A sum of squares for two coupled anharmonic coordinates

(a) A particle in two dimensions has H = −∇² + V with V = 2y⁴ + xy²/2 + x²/2 (ħ²/2m = 1). E₀ is its lowest energy. Enclose E₀ between a sum of squares and a Gaussian.
(b) As in (a), with V = 2y⁴ + xy²/2 + x².
(c) As in (a), with V = 2y⁴ + xy²/2 + 4x².

Bounds are rounded outwards (lower ones down, upper ones up). Gaps and percentages come from the rounded numbers as printed.

(a) For any real vector field W, H = ΣAᵢ†Aᵢ + U with Aᵢ = ∂ᵢ + Wᵢ and U = V + div W − |W|². So E₀ ≥ min U.

W = (2x/3, 2y/3) has div W = 4/3 and |W|² = 4x²/9 + 4y²/9, so
  U = 2y⁴ + xy²/2 + x²/18 − 4y²/9 + 4/3
    = 2(y² + x/8 − 1/9)² + (7/288)(x + 8/7)² + 724/567
and E₀ ≥ 724/567 > 1.276.

W = (3x/5, 6y/5) has div W = 9/5 and |W|² = 9x²/25 + 36y²/25, so
  U = 2y⁴ + xy²/2 + 7x²/50 − 36y²/25 + 9/5
    = 2(y² + x/8 − 29/80)² + (87/800)(x + 5/6)² + y²/100 + 877/600
and E₀ ≥ 877/600 > 1.461.

W = (2x/3 + 1/6, 4y/3) has div W = 2 and |W|² = 4x²/9 + 16y²/9 + 2x/9 + 1/36, so
  U = 2y⁴ + xy²/2 + x²/18 − 16y²/9 − 2x/9 + 71/36
    = 2(y² + x/8 − 4/9)² + 7x²/288 + 511/324
and E₀ ≥ 511/324 > 1.577.

Upper bound. Let ψ² be Gaussian with variances (α, β) and mean (x₀, 0), so that its kinetic energy is 1/(4α) + 1/(4β). Here ⟨V⟩ = 6β² + x₀β/2 + x₀²/2 + α/2. With α = 3/4, β = 1/4 and x₀ = 0, E₀ ≤ (1/3 + 1) + (3/8 + 3/8) = 25/12 < 2.084.

So 1.577 ≤ E₀ ≤ 2.084, a gap of 25% of the zero-point energy. Numerically (uncertified) E₀ ≈ 2.0300. On the same scale the lower bounds 1.276, 1.461 and 1.577 miss it by 37%, 28% and 22%, and the upper by 2.7%.

(b) W = (9x/10, 9y/10) has div W = 9/5 and |W|² = 81x²/100 + 81y²/100, so
  U = 2y⁴ + xy²/2 + 19x²/100 − 81y²/100 + 9/5
    = 2(y² + x/8 − 17/80)² + (127/800)(x + 85/254)² + y²/25 + 85949/50800
and E₀ ≥ 85949/50800 > 1.691.

W = (7x/8, 5y/4) has div W = 17/8 and |W|² = 49x²/64 + 25y²/16, so
  U = 2y⁴ + xy²/2 + 15x²/64 − 25y²/16 + 17/8
    = 2(y² + x/8 − 13/32)² + (13/64)(x + 1/2)² + y²/16 + 893/512
and E₀ ≥ 893/512 > 1.744.

W = (19x/20 + 1/10, 5y/4) has div W = 11/5 and |W|² = 361x²/400 + 25y²/16 + 19x/100 + 1/100, so
  U = 2y⁴ + xy²/2 + 39x²/400 − 25y²/16 − 19x/100 + 219/100
    = 2(y² + x/8 − 13/32)² + (53/800)(x + 21/212)² + y²/16 + 126133/67840
and E₀ ≥ 126133/67840 > 1.859.

Upper bound. Here ⟨V⟩ = 6β² + x₀β/2 + x₀² + α. With α = 1/2, β = 1/4 and x₀ = 0, E₀ ≤ (1/2 + 1) + (3/8 + 1/2) = 19/8 = 2.375.

So 1.859 ≤ E₀ ≤ 2.375, a gap of 22% of the zero-point energy. Numerically (uncertified) E₀ ≈ 2.3290. On the same scale the lower bounds 1.691, 1.744 and 1.859 miss it by 27%, 25% and 20%, and the upper by 2.0%.

(c) W = (3x/2, 3y/2) has div W = 3 and |W|² = 9x²/4 + 9y²/4, so
  U = 2y⁴ + xy²/2 + 7x²/4 − 9y²/4 + 3
    = 2(y² + x/8 − 9/16)² + (55/32)(x + 9/110)² + 2073/880
and E₀ ≥ 2073/880 > 2.355.

W = (15x/8, 5y/4) has div W = 25/8 and |W|² = 225x²/64 + 25y²/16, so
  U = 2y⁴ + xy²/2 + 31x²/64 − 25y²/16 + 25/8
    = 2(y² + x/8 − 13/32)² + (29/64)(x + 13/58)² + y²/16 + 41161/14848
and E₀ ≥ 41161/14848 > 2.772.

W = (39x/20 + 1/20, 5y/4) has div W = 16/5 and |W|² = 1521x²/400 + 25y²/16 + 39x/200 + 1/400, so
  U = 2y⁴ + xy²/2 + 79x²/400 − 25y²/16 − 39x/200 + 1279/400
    = 2(y² + x/8 − 13/32)² + (133/800)(x + 13/532)² + y²/16 + 488133/170240
and E₀ ≥ 488133/170240 > 2.867.

Upper bound. Here ⟨V⟩ = 6β² + x₀β/2 + 4x₀² + 4α. With α = 1/4, β = 1/4 and x₀ = 0, E₀ ≤ (1 + 1) + (3/8 + 1) = 27/8 = 3.375.

So 2.867 ≤ E₀ ≤ 3.375, a gap of 15% of the zero-point energy. Numerically (uncertified) E₀ ≈ 3.3340. On the same scale the lower bounds 2.355, 2.772 and 2.867 miss it by 29%, 17% and 14%, and the upper by 1.2%.